Conserved strings in an Ising model with transverse fields on some sites on the complete bipartite graph of 2 + 3 sites

Each site has a spin ½ with Pauli matrices X, Y, Z, and a string is a product of these. Find the lowest eigenvalue E₀, and the next, of
  (a) H = −3Z₁Z₃ − 3Z₁Z₄ − 3Z₁Z₅ − 3Z₂Z₃ − 3Z₂Z₄ − 3Z₂Z₅ − 3X₃ − X₄
  (b) H = −2Z₁Z₃ − 2Z₁Z₄ − 2Z₁Z₅ − 2Z₂Z₃ − Z₂Z₄ − 2Z₂Z₅ − 2X₃

Lower bounds are rounded down. Percentages come from the rounded numbers as printed.

(a) A sum Σ aP of mutually anticommuting strings squares to Σ a², so it is at least −√(Σ a²). Splitting the terms into such groups,
  −3X₃ − 3Z₁Z₃ ≥ −√(9 + 9) = −3√2
  −X₄ − 3Z₁Z₄ ≥ −√(1 + 9) = −√10
  −3Z₂Z₃ − 3Z₂Z₄ − 3Z₁Z₅ − 3Z₂Z₅ ≥ −12 (term by term)
and E₀ ≥ −12 − 3√2 − √10 ≥ −19.4050.

The independent strings q₁ = Z₁Z₂ and q₂ = Z₁Z₅ commute with each other and with every term, so each can be set to ±1. Since Z₂Z₃ = q₁·Z₁Z₃, Z₂Z₄ = q₁·Z₁Z₄, Z₁Z₅ = q₂, Z₂Z₅ = q₁q₂,
  H = −3q₂ − 3q₁q₂ + (−3 − 3q₁)Z₁Z₃ − 3X₃ + (−3 − 3q₁)Z₁Z₄ − X₄.
Here Z₁Z₃ and X₃ anticommute, and Z₁Z₄ and X₄ anticommute, while the two groups commute. In a sector both groups and their product are traceless, so each gives a square root with either sign.

Each row is a sector. Its lowest level is the constant, if any, minus the length of each vector of coefficients.
q₁ q₂ | constant | coefficients of Z₁Z₃, X₃ | coefficients of Z₁Z₄, X₄ | lowest level
+ + | −6 | (−6, −3) | (−6, −1) | −6 − 3√5 − √37 ≈ −18.791
+ − | 6 | (−6, −3) | (−6, −1) | 6 − 3√5 − √37 ≈ −6.791
− + | 0 | (0, −3) | (0, −1) | −4
− − | 0 | (0, −3) | (0, −1) | −4

Each choice of the q's and of the roots' signs holds two states. So E₀ = −6 − 3√5 − √37 ≈ −18.7910, with two states. The next level is 6 − 3√5 − √37, and the gap is 12. The first bound was 3.3% too low.

(b) Grouping the terms,
  −2X₃ − 2Z₁Z₃ ≥ −√(4 + 4) = −2√2
  −2Z₂Z₃ − 2Z₁Z₄ − Z₂Z₄ − 2Z₁Z₅ − 2Z₂Z₅ ≥ −9 (term by term)
and E₀ ≥ −9 − 2√2 ≥ −11.8285.

The independent strings q₁ = Z₁Z₂, q₂ = Z₁Z₄ and q₃ = Z₁Z₅ commute with each other and with every term, so each can be set to ±1. Since Z₂Z₃ = q₁·Z₁Z₃, Z₁Z₄ = q₂, Z₁Z₅ = q₃, Z₂Z₄ = q₁q₂, Z₂Z₅ = q₁q₃,
  H = −2q₂ − 2q₃ − q₁q₂ − 2q₁q₃ + (−2 − 2q₁)Z₁Z₃ − 2X₃.
Here Z₁Z₃ and X₃ anticommute. In a sector their sum is traceless, and gives a square root with either sign.

q₁ q₂ q₃ | constant | coefficients of Z₁Z₃, X₃ | lowest level
+ + + | −7 | (−4, −2) | −7 − 2√5 ≈ −11.472
+ + − | 1 | (−4, −2) | 1 − 2√5 ≈ −3.472
+ − + | −1 | (−4, −2) | −1 − 2√5 ≈ −5.472
+ − − | 7 | (−4, −2) | 7 − 2√5 ≈ 2.528
− + + | −1 | (0, −2) | −3
− + − | −1 | (0, −2) | −3
− − + | 1 | (0, −2) | −1
− − − | 1 | (0, −2) | −1

Each choice of the q's and of the roots' signs holds two states. So E₀ = −7 − 2√5 ≈ −11.4721, with two states. The next level is −1 − 2√5, and the gap is 6. The first bound was 3.1% too low.